Spin-3/2 Ising model on the kagome lattice, with J₁, J₂, h and D

The infinite kagome lattice consists of the integer points (x, y) with x and y not both even, with metric R² = x² + xy + y². Each site has a doubled spin S = ±1 or ±3, and H = Σ J SᵢSⱼ + Σ D Sᵢ² − Σ h Sᵢ, counting each pair once, with couplings labelled by symmetry class.

class | R² | example | pairs per site
1 | 1 | (1,0) to (0,1) | 2
2 | 3 | (−1,0) to (0,1) | 2

Bound the ground-state energy per site, E₀, for (J₁, J₂, h, D) = (4, −1, 42, 4), (3, 1, 23, 4), (3, 1, 46, 4), (−3, 1, 1, 3), (3, 1, 15, 4), (8, −1, 1, 6) and (5, −2, 2, 1).

With spatial averages M = ⟨S⟩, Q = ⟨S²⟩ and C = ⟨SᵢSⱼ⟩, the energy per site is E = 2J₁C₁ + 2J₂C₂ − hM + DQ. An inequality that holds in every state of a small cluster can be averaged over all the cluster's symmetry images. That makes it a linear constraint on these moments in any configuration, periodic or not. Below, a, b, c, … are the values on a cluster's sites, in order, and brackets give the classes of their pairs. Each step adds a constraint that the last optimum violates, and minimizes E again. The steps were picked from a wider search, with the final certificate known.

For (4, −1, 42, 4), E = −42M + 4Q + 8C₁ − 2C₂. Term by term, E ≥ −212 at the moments (M, Q, C₁, C₂) = (3, 1, −9, 9).
On the site a (1,0), ⟨(a−2)²⟩ = 4 − 4M + Q ≥ 1, as the sum is odd, so L₁ = 3 − 4M + Q ≥ 0. It was −8 at the last optimum; now linear programming gives E ≥ −180 at (3, 9, −9, 9).
On (1,0), (0,1) [in class 1], (a+b−3)² ≥ 1 gives L₂ = 4 − 6M + Q + C₁ ≥ 0. It was −14; now E ≥ −82 at (2/3, 9, −9, 9).
On the sites of L₂, (a+b−1)² ≥ 1 gives L₃ = −2M + Q + C₁ ≥ 0. It was −4/3; now E ≥ −80 at (1, 9, −7, 9).
On the sites of L₂, −3a − 3b + ab ≥ −9 in all 4² states, so L₄ = 9 − 6M + C₁ ≥ 0. It was −4; now E ≥ −64 at (1, 5, −3, 9).
On (−1,0), (0,1) [in class 2], (b−a+1)² ≥ 1 gives L₅ = Q − C₂ ≥ 0. It was −4; now E ≥ −56 at (1, 5, −3, 5).
On the equilateral triangle a (1,0), b (0,1), c (1,1) [all pairs in class 1], (a+b+c−4)² ≥ 1 gives L₆ = 5 − 8M + Q + 2C₁ ≥ 0. It was −4; now E ≥ −50 at (2, 5, 3, 5).
On the sites of L₆, (a+b+c−6)² ≥ 1 gives L₇ = 35 − 36M + 3Q + 6C₁ ≥ 0. It was −4; now E ≥ −148/3 at (5/3, 19/3, 1, 19/3).
The certificate is E + 148/3 = 4L₄ + 2L₅ + (3/2)L₆ + (1/6)L₇, in which no term is negative. From above, a search of periodic cells suggests S = −1 where x − y ≡ 0 mod 3; otherwise S = +3 (9-site √3×√3 cell). Per cell SᵢSⱼ sums to 18 over 18 and 114 over 18 pairs, which matches the optimum, so E₀ = −148/3.
Relative to the ordering energy (a uniformly random configuration’s energy minus this one’s), 20 + 148/3 = 208/3, the gap went 235%, 188%, 47%, 44%, 21%, 9.6%, 0.96%, 0, and dropping one constraint reopens it to 7.7% (L₄), 7.7% (L₅), 8.7% (L₆) or 0.96% (L₇). For general couplings the multipliers are 2J₁ − 4J₂ − 2D on L₄, −2J₂ on L₅, (12J₁ − h)/4 on L₆ and (8J₂ + h + 4D − 12J₁)/12 on L₇. Varying J₂ alone, the proof holds for −5/4 ≤ J₂ ≤ 0. Below −5/4 the structure is beaten by S = −3 where x − y ≡ 0 mod 3; otherwise S = +3 (9-site √3×√3 cell), with moments (1, 9, −3, 9). Above 0 it is beaten by S = −1 where x ≡ 0 mod 2; otherwise S = +3 (3-site cell), with moments (5/3, 19/3, 1, 1).

For (3, 1, 23, 4), E = −23M + 4Q + 6C₁ + 2C₂. With L₁ to L₇, E ≥ −31 at (1, 1, 1, −9).
On the sites of L₅, (a+b−3)² ≥ 1 gives L₈ = 4 − 6M + Q + C₂ ≥ 0. It was −10; now E ≥ −28 at (0, 5, −5, −9).
On the sites of L₅, (a+b−1)² ≥ 1 gives L₉ = −2M + Q + C₂ ≥ 0. It was −4; now E ≥ −26 at (−2/3, 23/3, −9, −9).
On the sites of L₆, (a+b+c−2)² ≥ 1 gives L₁₀ = 1 − 4M + Q + 2C₁ ≥ 0. It was −20/3; now E ≥ −19 at (1, 9, −3, −7).
On (1,−1), (−1,0), (0,1) [all pairs in class 2], (a+b+c−2)² ≥ 1 gives L₁₁ = 1 − 4M + Q + 2C₂ ≥ 0. It was −8; now E ≥ −11 at (1, 1, 1, 1).
The certificate is E + 11 = (7/4)L₆ + (5/4)L₁₀ + L₁₁. Take S = −3 where x + y ≡ 0 mod 2; otherwise S = +3 (3-site cell). Per cell SᵢSⱼ sums to −18 over 6 and −18 over 6 pairs, and the moments are (1, 9, −3, −3), so E₀ = −11.
Relative to the ordering energy, 20 + 11 = 31, the gap went 65%, 55%, 48%, 26%, 0, and dropping one constraint reopens it to 7.5% (L₆), 27% (L₁₀) or 26% (L₁₁).

For (3, 1, 46, 4), E = −46M + 4Q + 6C₁ + 2C₂. With L₁ to L₁₁, E ≥ −46 at (5/3, 19/3, 1, −1/3).
On the sites of L₁₁, (a+b+c−6)² ≥ 1 gives L₁₂ = 35 − 36M + 3Q + 6C₂ ≥ 0. It was −8; now E ≥ −130/3 at (5/3, 11/3, 7/3, 7/3).
The certificate is E + 130/3 = (1/2)L₆ + (5/6)L₇ + (1/3)L₁₂. Take S = −1 where x ≡ 0 mod 2; otherwise S = +3 (3-site cell). Per cell SᵢSⱼ sums to 6 over 6 and 6 over 6 pairs, and the moments are (5/3, 19/3, 1, 1), so E₀ = −130/3.
Relative to the ordering energy, 20 + 130/3 = 190/3, the gap went 4.2%, 0, and dropping one constraint reopens it to 1.1% (L₆), 5.3% (L₇) or 4.2% (L₁₂).

For (−3, 1, 1, 3), E = −M + 3Q − 6C₁ + 2C₂. With L₁ to L₁₂, E ≥ −62 at (−3, 1, 9, −7).
On the sites of L₂, (a−b+1)² ≥ 1 gives L₁₃ = Q − C₁ ≥ 0. It was −8; now E ≥ −43 at (−2, 9, 9, −9).
On (1,0), (−1,1), (0,1) [ac, bc in class 1; ab in 2], (2a+2b−3c−2)² ≥ 1 gives L₁₄ = 3 − 4M + 17Q − 24C₁ + 8C₂ ≥ 0. It was −124; now E ≥ −12 at (3, 9, 9, 9).
The certificate is E + 12 = (1/4)L₁₄ + (5/4)(9 − Q). Take S = +3 everywhere. Per cell SᵢSⱼ sums to 54 over 6 and 54 over 6 pairs, which matches the optimum, so E₀ = −12.
Relative to the ordering energy, 15 + 12 = 27, the gap went 185%, 115%, 0, and dropping one constraint reopens it to 115% (L₁₄). For general couplings the multipliers are J₂/4 on L₁₄, h − J₂ on (3 − M), (17J₂ − 4D)/4 on (9 − Q) and −2J₁ − 6J₂ on (9 − C₁). Varying D alone, the proof holds for D ≤ 17/4.

For (3, 1, 15, 4), E = −15M + 4Q + 6C₁ + 2C₂. With L₁ to L₁₄, E ≥ −7 at (−3, 1, −7, −7).
On the sites of L₆, (a+b+c)² ≥ 1 gives L₁₅ = −1 + 3Q + 6C₁ ≥ 0. It was −40; now E ≥ −11/3 at (1/3, 1, −1/3, −1/3).
The certificate is E + 11/3 = (11/4)L₁₀ + L₁₁ + (1/12)L₁₅. Take S = −3 at (1,0); S = +3 at (0,1); otherwise S = +1, with periods (2,0), (0,2) (3-site cell). Per cell SᵢSⱼ sums to −18 over 6 and −18 over 6 pairs, and the moments are (1/3, 19/3, −3, −3), so E₀ = −11/3.
Relative to the ordering energy, 20 + 11/3 = 71/3, the gap went 14%, 0, and dropping one constraint reopens it to 15% (L₁₀), 34% (L₁₁) or 14% (L₁₅).

For (8, −1, 1, 6), E = −M + 6Q + 16C₁ − 2C₂. With L₁ to L₁₅, E ≥ −101/3 at (1/3, 9, −13/3, 9).
On the sites of L₆, ab + ac + bc ≥ −9 in all 4³ states, so L₁₆ = 3 + C₁ ≥ 0. It was −4/3; now E ≥ −23 at (1/3, 19/3, −3, 19/3).
The certificate is E + 23 = 2L₅ + (1/4)L₁₀ + (5/4)L₁₅ + 8L₁₆. Take S = −3 where x − y ≡ 0 mod 3; S = +3 for 1; otherwise S = +1 (9-site √3×√3 cell). Per cell SᵢSⱼ sums to −54 over 18 and 114 over 18 pairs, which matches the optimum, so E₀ = −23.
Relative to the ordering energy, 30 + 23 = 53, the gap went 20%, 0, and dropping one constraint reopens it to 10% (L₅), 0.63% (L₁₀), 38% (L₁₅) or 20% (L₁₆). The simpler choice of S = −3 at (1,0); S = +3 at (0,1); otherwise S = +1, with periods (2,0), (0,2) (3-site cell) has moments (1/3, 19/3, −3, −3), so the certificate's nonzero term is L₅ = 28/3, and it lies 2·(28/3) = 56/3 above the lower bound.

For (5, −2, 2, 1), E = −2M + Q + 10C₁ − 4C₂. With L₁ to L₁₆, E ≥ −59 at (1, 9, −3, 9).
The certificate is E + 59 = (1/3)L₄ + L₅ + (29/3)L₁₆ + 3(9 − C₂). Take S = −3 where x − y ≡ 0 mod 3; otherwise S = +3 (9-site √3×√3 cell). Per cell SᵢSⱼ sums to −54 over 18 and 162 over 18 pairs, which matches the optimum, so E₀ = −59.
Relative to the ordering energy, 5 + 59 = 64, dropping one constraint reopens the gap to 2.1% (L₅) or 19% (L₁₆). Dropping just L₄ costs nothing. As M = 1 − (1/6)L₄ + (1/6)L₁₆, any configuration within ε of E₀ has 1 − (1/2)ε ≤ M ≤ 1 + (1/58)ε.

The searches whose results were kept took 0.3 s.